Where Temple's bound loses for ¹Σg⁺, ³Σu⁺ and ¹Σu⁺ in B₂⁸⁺ at R = 0.2 bohr

Two electrons move in the continuum around fixed nuclei: B(1) and B(2) are a distance R apart, where R = 0.2. In atomic units Ĥ = h₁ + h₂ + 1/r₁₂, with h = −∇²/2 − 5/r_B(1) − 5/r_B(2). Energies omit the nuclear repulsion, 25/0.2 = 125. The point group is D∞h, of whose rotations about the z axis only multiples of 45° are used to sort the states. In each of the sectors ¹Σg⁺ (totally symmetric), ³Σu⁺ (transforming like z) and ¹Σu⁺, the levels are E₀ ≤ E₁ ≤ …, with each multiplet counted once. How is a trial function's residual spread over kinetic energy, and what does weighting it gain?

Bounds are rounded outwards (lower ones and ρ down, upper ones up), and gaps and percentages come from the printed numbers. Gaps, w and w·m are rounded up, and shares of ‖r‖² down.

Certified lower bounds on the levels of h include −36.296 (1σg), −14.121 (1σu), −10.574 (2σg), −5.983 (2σu), −5.630 (3σg) and −3.298 (3σu). Their sums bound the levels of Ĥ, as the repulsion is positive. Bazley's projection, 1/r₁₂ ≥ (Q r₁₂ Q)⁻¹ with Q spanned by the pairs of 43 orbitals, restores part of it:

sector | some low configurations without repulsion | Bazley's E₀ ≥ | Bazley's E₁ ≥
¹Σg⁺ | (1σg)² −72.592, 1σg 2σg −46.870, 1σg 3σg −41.926 | −68.507 | −45.116
³Σu⁺ | 1σg 1σu −50.417, 1σg 2σu −42.279, 1σg 3σu −39.594 | −48.234 | −41.260
¹Σu⁺ | 1σg 1σu −50.417, 1σg 2σu −42.279, 1σg 3σu −39.594 | −47.642 | −41.150

For a normalized ψ of K symmetrized correlated Gaussians, λ = ⟨Ĥ⟩ is an upper bound and r = (Ĥ − λ)ψ is the residual. If λ < ρ ≤ E₁, then (Ĥ − E₀)(Ĥ − ρ) ≥ 0, which gives Temple's E₀ ≥ λ − ‖r‖²/(ρ − λ). Even with half its kinetic energy, h is certified to stay above −56. So with T the electrons' kinetic energy and any s > 0, Ĥ + c ≥ (T + s)/2 for c = 112 + s/2. Dividing the product by Ĥ + c discounts the residual's short wavelengths, and gives the weighted bound E₀ ≥ λ − μ(ρ + c)/(ρ − λ) for a certified μ ≥ 2⟨r|(T + s)⁻¹|r⟩. Both norms are rounded up far enough to cover the rounding of λ.

Both norms come from m(t) = ⟨r|exp(−tT)|r⟩, in which kinetic energies above about 1/t are damped: ‖r‖² = m(0), and μ must be at least 2∫exp(−st)m(t)dt over t > 0. That integrand is convex, so trapezoids overestimate it, and any μ ≥ Σ w·m will do. The weight w is exp(−st) times the lengths of the intervals beside t, with 2/s for the unbounded one. Each sector's first table has m for several bases, and that sum for the largest, all rounded up. Its second compares some smaller bases' gaps with their error, estimated by the height δ of their λ above the best one.

¹Σg⁺ has ρ = −45.12, s = 20 and c = 122:

t | m, K = 8 | m, K = 32 | m, K = 128 | w | w·m
0 | 181 | 33.0 | 6.43 | 5.00×10⁻⁸ | 3.22×10⁻⁷
5×10⁻⁸ | not computed | not computed | 0.743 | 2.00×10⁻⁷ | 1.49×10⁻⁷
2×10⁻⁷ | not computed | not computed | 0.142 | 9.50×10⁻⁷ | 1.35×10⁻⁷
1×10⁻⁶ | not computed | 6.47 | 0.0283 | 4.80×10⁻⁶ | 1.36×10⁻⁷
5×10⁻⁶ | not computed | 2.40 | 0.00758 | 1.90×10⁻⁵ | 1.45×10⁻⁷
2×10⁻⁵ | 49.1 | 1.08 | 0.00270 | 9.50×10⁻⁵ | 2.57×10⁻⁷
0.0001 | 16.4 | 0.283 | 0.000816 | 0.000480 | 3.92×10⁻⁷
0.0005 | 7.52 | 0.0571 | 0.000196 | 0.00189 | 3.71×10⁻⁷
0.002 | 2.87 | 0.0123 | 4.18×10⁻⁵ | 0.00913 | 3.82×10⁻⁷
0.01 | 0.325 | 0.00147 | 3.59×10⁻⁶ | 0.0393 | 1.42×10⁻⁷
0.05 | 0.0319 | 0.000207 | 2.14×10⁻⁷ | 0.0516 | 1.11×10⁻⁸

The sum is at most 2.45×10⁻⁶. With μ = 2.45×10⁻⁶ and λ = −68.25568897 the gap is 2.45×10⁻⁶·76.88/23.13568897 ≤ 0.00000815, against Temple's 6.43/23.13568897 ≤ 0.278. So E₀ ∈ [−68.25569712, −68.25568897].

K | λ | δ | ‖r‖² | μ | Temple gap/δ | weighted gap/δ
2 | −67.675 | 0.581 | 736 | 1.43 | 56 | 8.4
4 | −68.129 | 0.127 | 406 | 0.328 | 139 | 8.6
8 | −68.225 | 0.0307 | 181 | 0.0711 | 255 | 7.7
16 | −68.2522 | 0.00349 | 102 | 0.00908 | 1263 | 8.6
32 | −68.25546 | 0.000229 | 33.0 | 0.000638 | 6229 | 9.3

³Σu⁺ has ρ = −41.26, s = 20 and c = 122:

t | m, K = 16 | m, K = 64 | m, K = 256 | w | w·m
0 | 127 | 16.7 | 4.49 | 5.00×10⁻⁸ | 2.25×10⁻⁷
5×10⁻⁸ | not computed | not computed | 0.719 | 2.00×10⁻⁷ | 1.44×10⁻⁷
2×10⁻⁷ | not computed | not computed | 0.160 | 9.50×10⁻⁷ | 1.52×10⁻⁷
1×10⁻⁶ | not computed | 2.80 | 0.0314 | 4.80×10⁻⁶ | 1.51×10⁻⁷
5×10⁻⁶ | not computed | 0.640 | 0.00888 | 1.90×10⁻⁵ | 1.69×10⁻⁷
2×10⁻⁵ | 39.7 | 0.205 | 0.00361 | 9.50×10⁻⁵ | 3.43×10⁻⁷
0.0001 | 10.8 | 0.0614 | 0.00133 | 0.000480 | 6.39×10⁻⁷
0.0005 | 2.67 | 0.0166 | 0.000418 | 0.00189 | 7.91×10⁻⁷
0.002 | 0.711 | 0.00393 | 0.000112 | 0.00913 | 1.03×10⁻⁶
0.01 | 0.0942 | 0.000402 | 1.38×10⁻⁵ | 0.0393 | 5.43×10⁻⁷
0.05 | 0.00602 | 1.71×10⁻⁵ | 1.06×10⁻⁶ | 0.0516 | 5.47×10⁻⁸

The sum is at most 4.25×10⁻⁶. With μ = 4.25×10⁻⁶ and λ = −48.2050364 the gap is 4.25×10⁻⁶·80.74/6.9450364 ≤ 0.0000495, against Temple's 4.49/6.9450364 ≤ 0.647. So E₀ ∈ [−48.2050859, −48.2050364].

K | λ | δ | ‖r‖² | μ | Temple gap/δ | weighted gap/δ
2 | −46.586 | 1.62 | 587 | 3.02 | 68 | 28
4 | −47.707 | 0.498 | 457 | 1.04 | 142 | 26
8 | −48.093 | 0.112 | 248 | 0.240 | 324 | 25
16 | −48.193 | 0.0120 | 127 | 0.0272 | 1527 | 26
32 | −48.2038 | 0.00124 | 54.8 | 0.00328 | 6364 | 31

¹Σu⁺ has ρ = −41.15, s = 20 and c = 122:

t | m, K = 16 | m, K = 64 | m, K = 256 | w | w·m
0 | 145 | 17.7 | 4.52 | 5.00×10⁻⁸ | 2.26×10⁻⁷
5×10⁻⁸ | not computed | not computed | 0.781 | 2.00×10⁻⁷ | 1.57×10⁻⁷
2×10⁻⁷ | not computed | not computed | 0.194 | 9.50×10⁻⁷ | 1.85×10⁻⁷
1×10⁻⁶ | not computed | 4.06 | 0.0475 | 4.80×10⁻⁶ | 2.28×10⁻⁷
5×10⁻⁶ | not computed | 1.17 | 0.0158 | 1.90×10⁻⁵ | 3.01×10⁻⁷
2×10⁻⁵ | 56.1 | 0.342 | 0.00624 | 9.50×10⁻⁵ | 5.93×10⁻⁷
0.0001 | 18.3 | 0.0913 | 0.00168 | 0.000480 | 8.07×10⁻⁷
0.0005 | 3.93 | 0.0211 | 0.000434 | 0.00189 | 8.21×10⁻⁷
0.002 | 0.996 | 0.00449 | 0.000106 | 0.00913 | 9.68×10⁻⁷
0.01 | 0.144 | 0.000514 | 1.35×10⁻⁵ | 0.0393 | 5.31×10⁻⁷
0.05 | 0.0151 | 4.85×10⁻⁵ | 1.22×10⁻⁶ | 0.0516 | 6.30×10⁻⁸

The sum is at most 4.88×10⁻⁶. With μ = 4.88×10⁻⁶ and λ = −47.4899744 the gap is 4.88×10⁻⁶·80.85/6.3399744 ≤ 0.0000623, against Temple's 4.52/6.3399744 ≤ 0.713. So E₀ ∈ [−47.4900367, −47.4899744].

K | λ | δ | ‖r‖² | μ | Temple gap/δ | weighted gap/δ
2 | −45.813 | 1.68 | 574 | 3.07 | 73 | 32
4 | −46.993 | 0.497 | 453 | 1.05 | 156 | 29
8 | −47.368 | 0.122 | 235 | 0.265 | 310 | 28
16 | −47.473 | 0.0170 | 145 | 0.0401 | 1349 | 30
32 | −47.4886 | 0.00137 | 51.1 | 0.00354 | 5884 | 33

At most 2.72 m(t) of ‖r‖² can lie at kinetic energies T < 1/t, so the rest lies higher. That share is shown for the largest basis, using a lower bound on its ‖r‖². The table also gives the factors by which the error and the two norms fall as K grows, and the enclosure's width relative to the ionization energy (the ion's ground energy, from a separate trial function, less this level's upper bound: −36.295 + 68.255 = 31.960 for ¹Σg⁺, −36.295 + 48.205 = 11.910 for ³Σu⁺, −36.295 + 47.489 = 11.194 for ¹Σu⁺).

sector | share of ‖r‖² | K | δ falls by | μ by | ‖r‖² by | width | seconds for the largest basis
¹Σg⁺ | 1 − 2.72·0.142/6.38 ≥ 93% at T > 5000000 | 8 → 32 | 134 | 111 | 5.5 | 0.000026% | 8.1
³Σu⁺ | 1 − 2.72·0.160/4.43 ≥ 90% at T > 5000000 | 8 → 32 | 90 | 73 | 4.5 | 0.00042% | 27
¹Σu⁺ | 1 − 2.72·0.194/4.45 ≥ 88% at T > 5000000 | 8 → 32 | 89 | 75 | 4.6 | 0.00056% | 25